Which excitation classes a density-matrix bound needs: thionylimide (HNSO) with its H–N–S–O dihedral at 60°, (8e, 7o)

The model geometry is planar Cs, with these bond lengths in Å: N–S 1.52; S–O 1.47; N–H 1.03. Angles: O–S–N 120°, H–N–S 115°. Dihedral: H–N–S–O 0°. From there the two halves turn rigidly about N–S, until the dihedral H–N–S–O is 60°. H is the Coulomb Hamiltonian of 8 electrons in the 7 natural orbitals of a singlet CASSCF/cc-pVDZ solution, with 12 inner orbitals kept full. This finite model is defined by its integrals in double precision, and its lower bounds say nothing about the continuum.

Orbitals (main atomic weights; outer means beyond the valence shells):
1: mixed; S 3p 39%, N 2p 33%
2: π(N–S, S–O); S 3p 36%, N 2p 32%, O 2p 27%
3: mixed; O 2p 50%, N 2p 25%
4: nonbonding; O 2p 46%, N 2p 45%
5: π*(N–S, S–O); S 3p 44%, N 2p 27%
6: σ*(N–S, S–O); S 3p 33%, N 2p 18%, O 2p 18%
7: partly outer

The determinant Φ with occupations |2222000⟩ lies at −527.2983 hartree. E is H's lowest singlet eigenvalue, in millihartree (mEh) from there, and −E will be called the correlation energy. If operators are sorted by whether each index is filled or empty in Φ, which classes tighten the lower bound?

Energy bounds are rounded outwards (lower ones down, upper ones up). The gaps and percentages that follow come from the printed numbers.

⟨H⟩ is linear in the one- and two-electron density matrices (the moments), so its minimum under conditions that every state obeys is a lower bound, here certified in interval arithmetic. The minimizing moments are called the optimum. With annihilators a, occupations n = a†a and their total N, ⟨B†B⟩ ≥ 0 for any linear combination B of monomials aa (D), a†a† (Q) or a†a (G). For aaa (T1) or a†aa (T2), the three-electron terms cancel in ⟨B†B + BB†⟩ ≥ 0. The moments are spin-invariant, and obey the sum rules ⟨X(N − 8)⟩ = ⟨XS_z⟩ = 0 for X = 1 or a†a.

Full CI (490 singlet functions) gives a state Ψ with the leading weights |2222000⟩ 0.911, |2220200⟩ 0.036, |2211110⟩ 0.012, |2121101⟩ 0.0052, |2121110⟩ 0.0048, |2022200⟩ 0.0034 and occupations 1.987, 1.969, 1.966, 1.895, 0.123, 0.043, 0.016. Ψ proves E ≤ −116.635 and is numerically exact, so a lower bound's gap to that is its own slack. DQG gives E ≥ −126.01 in 0.3 s, a gap of 9.375 mEh, or 8.0% of the correlation energy.

Write o for an annihilator on the filled orbitals 1, 2, 3 and 4, and v for one on the empty 5, 6 and 7. The column Φ has ⟨B†B⟩, or ⟨B†B + BB†⟩, in Φ for a monomial B on distinct spin orbitals. Moments are uncertified. Barring one class of monomials from the B of DQG gives:
class | monomials | Φ | E ≥ without it | factor on the gap
oo (D) | C(8,2) = 28 | 1 | −127.99 | ×1.21
ov (D) | 8×6 = 48 | 0 | −126.37 | ×1.04
vv (D) | C(6,2) = 15 | 0 | −127.99 | ×1.21
o†o† (Q) | C(8,2) = 28 | 0 | −132.83 | ×1.73
o†v† (Q) | 8×6 = 48 | 0 | −130.25 | ×1.45
v†v† (Q) | C(6,2) = 15 | 1 | −132.34 | ×1.68
o†o (G) | 8×8 = 64 | 0 | −226.8 | ×11.8
o†v (G) | 8×6 = 48 | 0 | −397 | ×29.9
v†o (G) | 6×8 = 48 | 1 | −373 | ×27.3
v†v (G) | 6×6 = 36 | 0 | −244.7 | ×13.7

Without vv, the optimum violates D, for example on orbitals 1, 3 [mixed] and 6 [σ*(N–S, S–O)]. Take B₁ = a₁↓a₁↑, B₂ = a₃↓a₃↑ and B₃ = a₆↓a₆↑.
rounded mean of | Ψ | optimum
B₁†B₁ = n₁↑n₁↓ | 0.9893 | 0.9887
B₂†B₂ = n₃↑n₃↓ | 0.9719 | 0.9711
B₃†B₃ = n₆↑n₆↓ | 0.0080 | 0.0091
B₁†B₂ = a†₁↑a†₁↓a₃↓a₃↑ | 0.0026 | 0.0050
B₁†B₃ = a†₁↑a†₁↓a₆↓a₆↑ | −0.0452 | −0.0658
B₂†B₃ = a†₃↑a†₃↓a₆↓a₆↑ | −0.0554 | −0.0761
For B = B₁ + B₂ + 12B₃, the last column gives ⟨B†B⟩ = 0.9887 + 0.9711 + 144×0.0091 + 2×0.0050 − 24×0.0658 − 24×0.0761 = −0.1254, against 0.7040 in Ψ.

Without o†o†, the optimum violates Q, for example on orbitals 4 [nonbonding] and 5 [π*(N–S, S–O)]. Take B₁ = a†₅↑a†₅↓ and B₂ = a†₄↑a†₄↓.
rounded mean of | Ψ | optimum
B₁†B₁ = (1−n₅↑)(1−n₅↓) = 1 − n₅↑ − n₅↓ + n₅↑n₅↓ | 0.923 | 0.910
B₂†B₂ = (1−n₄↑)(1−n₄↓) = 1 − n₄↑ − n₄↓ + n₄↑n₄↓ | 0.038 | 0.032
B₁†B₂ = a₅↓a₅↑a†₄↑a†₄↓ = a†₄↑a†₄↓a₅↓a₅↑ | −0.184 | −0.203
In the last column the cross term's size exceeds the Cauchy–Schwarz limit √(0.910×0.032) = 0.171. For B = B₁ + 4B₂, ⟨B†B⟩ = 0.910 + 16×0.032 − 8×0.203 = −0.202, against 0.059 in Ψ.

Without o†v, the optimum violates G, for example on orbitals 3 [mixed], 4 [nonbonding], 5 [π*(N–S, S–O)] and 6 [σ*(N–S, S–O)]. Take B₁ = a†₅↑a₄↑, B₂ = a†₄↓a₅↓ and B₃ = a†₃↑a₆↑.
rounded mean of | Ψ | optimum
B₁†B₁ = n₄↑(1−n₅↑) = n₄↑ − n₄↑n₅↑ | 0.934 | 0.797
B₂†B₂ = (1−n₄↓)n₅↓ = n₅↓ − n₄↓n₅↓ | 0.048 | 0.155
B₃†B₃ = (1−n₃↑)n₆↑ = n₆↑ − n₃↑n₆↑ | 0.012 | 0.085
B₁†B₂ = a†₄↑a₅↑a†₄↓a₅↓ = a†₄↑a†₄↓a₅↓a₅↑ | −0.184 | −0.313
B₁†B₃ = a†₄↑a₅↑a†₃↑a₆↑ = −a†₃↑a†₄↑a₆↑a₅↑ | 0.046 | 0.225
B₂†B₃ = a†₅↓a₄↓a†₃↑a₆↑ = −a†₃↑a†₅↓a₆↑a₄↓ | −0.012 | 0.010
For B = B₁ + 2B₂ − 2B₃, the last column gives ⟨B†B⟩ = 0.797 + 4×0.155 + 4×0.085 − 4×0.313 − 4×0.225 − 8×0.010 = −0.475, against 0.350 in Ψ.

Now add one three-index class to DQG. An eigenvalue is the least value of a condition's mean square over B with coefficients of norm 1, here at the DQG optimum (– if above −10⁻⁵).
class | monomials | Φ | eigenvalue | E ≥ | gap closed
ooo (T1) | C(8,3) = 56 | 1 | – | −126.01 | 0%
oov (T1) | C(8,2)×6 = 168 | 0 | −0.0033 | −124.83 | 13%
ovv (T1) | 8×C(6,2) = 120 | 0 | −0.0032 | −125.03 | 10%
vvv (T1) | C(6,3) = 20 | 1 | – | −126.01 | 0%
o†oo (T2) | 8×C(8,2) = 224 | 0 | −0.0012 | −125.94 | 0.7%
o†ov (T2) | 8×8×6 = 384 | 0 | −0.0044 | −124.57 | 15%
o†vv (T2) | 8×C(6,2) = 120 | 1 | – | −126.01 | 0%
v†oo (T2) | 6×C(8,2) = 168 | 1 | – | −126.01 | 0%
v†ov (T2) | 6×8×6 = 288 | 0 | −0.0037 | −124.89 | 12%
v†vv (T2) | 6×C(6,2) = 90 | 0 | – | −126.01 | 0%

Within o†ov, the DQG optimum violates T2, for example on orbitals 1 [mixed], 5 [π*(N–S, S–O)] and 6 [σ*(N–S, S–O)]. Take B₁ = n₁↑a₅↑, B₂ = n₁↓a₅↑, B₃ = a†₁↓a₆↓a₁↑ and B₄ = a†₁↓a₅↓a₁↑ (braces are anticommutators).
rounded mean of | Ψ | DQG
{B₁†, B₁} = n₁↑n₅↑ + n₁↑(1−n₅↑) = n₁↑ | 0.99338 | 0.99076
{B₂†, B₂} = n₁↓n₅↑ + n₁↓(1−n₅↑) | 0.99338 | 0.99076
{B₃†, B₃} = n₁↑(1−n₁↓)n₆↓ + (1−n₁↑)n₁↓(1−n₆↓) | 0.00666 | 0.00455
{B₄†, B₄} = n₁↑(1−n₁↓)n₅↓ + (1−n₁↑)n₁↓(1−n₅↓) | 0.00380 | 0.00168
{B₁†, B₂} = n₁↑n₁↓n₅↑ + n₁↑n₁↓(1−n₅↑) = n₁↑n₁↓ | 0.98933 | 0.98773
{B₁†, B₃} = −a†₁↓a₆↓a₁↑a†₁↑a†₅↑a₁↑ = a†₁↓a†₅↑a₆↓a₁↑ | 0.00106 | 0.00106
{B₁†, B₄} = −a†₁↓a₅↓a₁↑a†₁↑a†₅↑a₁↑ = a†₁↓a†₅↑a₅↓a₁↑ | 0.00024 | 0.00135
{B₂†, B₃} = −a†₁↓a†₅↑a₁↓a†₁↓a₆↓a₁↑ = −a†₁↓a†₅↑a₆↓a₁↑ | −0.00106 | −0.00106
{B₂†, B₄} = −a†₁↓a†₅↑a₁↓a†₁↓a₅↓a₁↑ = −a†₁↓a†₅↑a₅↓a₁↑ | −0.00024 | −0.00135
{B₃†, B₄} = [n₁↑(1−n₁↓) − (1−n₁↑)n₁↓]a†₆↓a₅↓ = (n₁↑ − n₁↓)a†₆↓a₅↓ | −0.00106 | −0.00106
For B = B₁ − B₂ − B₃ − 2B₄, the last column gives ⟨B†B + BB†⟩ = 0.99076 + 0.99076 + 0.00455 + 4×0.00168 − 2×0.98773 − 2×0.00106 − 4×0.00135 − 2×0.00106 − 4×0.00135 − 4×0.00106 = −0.00195, against 0.01956 in Ψ. Alone, this 4×4 block gains next to nothing.

Two classes in the same B also bring their cross terms. The best six of the 21 pairs within T1 or T2:
pair | their separate shares | E ≥ | gap closed
o†ov with v†vv | 15% and 0% | −122.36 | 39%
o†oo with v†ov | 0.7% and 12% | −122.80 | 34%
o†ov with v†ov | 15% and 12% | −123.06 | 31%
o†ov with v†oo | 15% and 0% | −123.56 | 26%
oov with ovv | 13% and 10% | −123.60 | 26%
o†oo with o†ov | 0.7% and 15% | −123.81 | 23%

Across o†ov and v†vv, the DQG optimum violates T2, for example on orbitals 2 [π(N–S, S–O)], 3 [mixed], 5 [π*(N–S, S–O)] and 6 [σ*(N–S, S–O)]. Take B₁ = a†₂↓a₅↑a₃↑, B₂ = a†₃↓a₅↑a₂↑, B₃ = a†₃↓a₅↑a₃↑ and B₄ = a†₆↓a₆↑a₅↑.
rounded mean of | Ψ | DQG
{B₁†, B₁} = (1−n₂↓)n₃↑n₅↑ + n₂↓(1−n₃↑)(1−n₅↑) = n₂↓ − n₂↓n₃↑ − n₂↓n₅↑ + n₃↑n₅↑ | 0.0152 | 0.0160
{B₂†, B₂} = n₂↑(1−n₃↓)n₅↑ + (1−n₂↑)n₃↓(1−n₅↑) | 0.0106 | 0.0115
{B₃†, B₃} = n₃↑(1−n₃↓)n₅↑ + (1−n₃↑)n₃↓(1−n₅↑) | 0.0116 | 0.0115
{B₄†, B₄} = n₅↑n₆↑(1−n₆↓) + (1−n₅↑)(1−n₆↑)n₆↓ | 0.0105 | 0.0061
{B₁†, B₂} = −[n₅↑ + (1−n₅↑)]a†₃↑a†₃↓a₂↓a₂↑ = −a†₃↑a†₃↓a₂↓a₂↑ | −0.0032 | −0.0060
{B₁†, B₃} = −[n₃↑n₅↑ − (1−n₃↑)(1−n₅↑)]a†₃↓a₂↓ = (1 − n₃↑ − n₅↑)a†₃↓a₂↓ | −0.0006 | −0.0008
{B₁†, B₄} = −[n₅↑ + (1−n₅↑)]a†₃↑a†₆↓a₆↑a₂↓ = −a†₃↑a†₆↓a₆↑a₂↓ | 0.0042 | 0.0048
{B₂†, B₃} = [(1−n₃↓)n₅↑ − n₃↓(1−n₅↑)]a†₂↑a₃↑ = −(n₃↓ − n₅↑)a†₂↑a₃↑ | 0.0037 | 0.0040
{B₂†, B₄} = −[n₅↑ + (1−n₅↑)]a†₂↑a†₆↓a₆↑a₃↓ = −a†₂↑a†₆↓a₆↑a₃↓ | 0.0042 | 0.0048
{B₃†, B₄} = −[n₅↑ + (1−n₅↑)]a†₃↑a†₆↓a₆↑a₃↓ = −a†₃↑a†₆↓a₆↑a₃↓ | 0.0066 | 0.0062
For B = B₁ + B₂ + B₃ − 2B₄, the last column gives ⟨B†B + BB†⟩ = 0.0160 + 0.0115 + 0.0115 + 4×0.0061 − 2×0.0060 − 2×0.0008 − 4×0.0048 + 2×0.0040 − 4×0.0048 − 4×0.0062 = −0.0054, against 0.0192 in Ψ. Alone, this 4×4 block gives E ≥ −125.97, closing 0.4% of the gap.

Across o†oo and v†ov, the DQG optimum violates T2, for example on orbitals 2 [π(N–S, S–O)], 3 [mixed], 4 [nonbonding] and 6 [σ*(N–S, S–O)]. Take B₁ = a†₆↓a₆↑a₄↑, B₂ = a†₂↓a₄↑a₃↑, B₃ = a†₃↓a₄↑a₂↑ and B₄ = a†₂↓a₄↑a₂↑.
rounded mean of | Ψ | DQG
{B₁†, B₁} = n₄↑n₆↑(1−n₆↓) + (1−n₄↑)(1−n₆↑)n₆↓ = n₆↓ + n₄↑n₆↑ − n₄↑n₆↓ − n₆↑n₆↓ | 0.01533 | 0.01333
{B₂†, B₂} = (1−n₂↓)n₃↑n₄↑ + n₂↓(1−n₃↑)(1−n₄↑) | 0.01115 | 0.01060
{B₃†, B₃} = n₂↑(1−n₃↓)n₄↑ + (1−n₂↑)n₃↓(1−n₄↑) | 0.01011 | 0.00981
{B₄†, B₄} = n₂↑(1−n₂↓)n₄↑ + (1−n₂↑)n₂↓(1−n₄↑) | 0.00609 | 0.00392
{B₁†, B₂} = −[n₄↑ + (1−n₄↑)]a†₂↓a†₆↑a₆↓a₃↑ = −a†₂↓a†₆↑a₆↓a₃↑ | 0.00423 | 0.00479
{B₁†, B₃} = −[n₄↑ + (1−n₄↑)]a†₃↓a†₆↑a₆↓a₂↑ = −a†₃↓a†₆↑a₆↓a₂↑ | 0.00423 | 0.00479
{B₁†, B₄} = −[n₄↑ + (1−n₄↑)]a†₂↓a†₆↑a₆↓a₂↑ = −a†₂↓a†₆↑a₆↓a₂↑ | 0.00205 | 0.00110
{B₂†, B₃} = −[n₄↑ + (1−n₄↑)]a†₃↑a†₃↓a₂↓a₂↑ = −a†₃↑a†₃↓a₂↓a₂↑ | −0.00322 | −0.00603
{B₂†, B₄} = [(1−n₂↓)n₄↑ − n₂↓(1−n₄↑)]a†₃↑a₂↑ = −(n₂↓ − n₄↑)a†₃↑a₂↑ | 0.00288 | 0.00277
{B₃†, B₄} = −[n₂↑n₄↑ − (1−n₂↑)(1−n₄↑)]a†₂↓a₃↓ = (1 − n₂↑ − n₄↑)a†₂↓a₃↓ | 0.00022 | 0.00067
For B = 2B₁ − 3B₂ − 3B₃ + 2B₄, the last column gives ⟨B†B + BB†⟩ = 4×0.01333 + 9×0.01060 + 9×0.00981 + 4×0.00392 − 12×0.00479 − 12×0.00479 + 8×0.00110 − 18×0.00603 − 12×0.00277 − 12×0.00067 = −0.00329, against 0.09674 in Ψ. Alone, this 4×4 block gains next to nothing.

From the best pair, classes are added according to the eigenvalue that they expose at the last optimum.
added | eigenvalue | spin-adapted operators | E ≥ | gap over −E | DQG gap closed | seconds
o†ov, v†vv | −0.0053 | 180 | −122.36 | 4.9% | 39% | 0.7
v†oo | −0.0021 | 246 | −120.92 | 3.7% | 54% | 1.0
v†ov | −0.0017 | 354 | −119.80 | 2.7% | 66% | 1.7
o†vv | −0.0014 | 402 | −118.95 | 2.0% | 75% | 2.2
o†oo | −0.00092 | 490 | −117.130 | 0.42% | 95% | 4.1
ooo, oov, ovv, vvv | not calculated | 637 | −117.130 | 0.42% | 95% | 5.5

With 28% of the operators, o†ov and v†vv bring 41% of what all of T1 and T2 bring.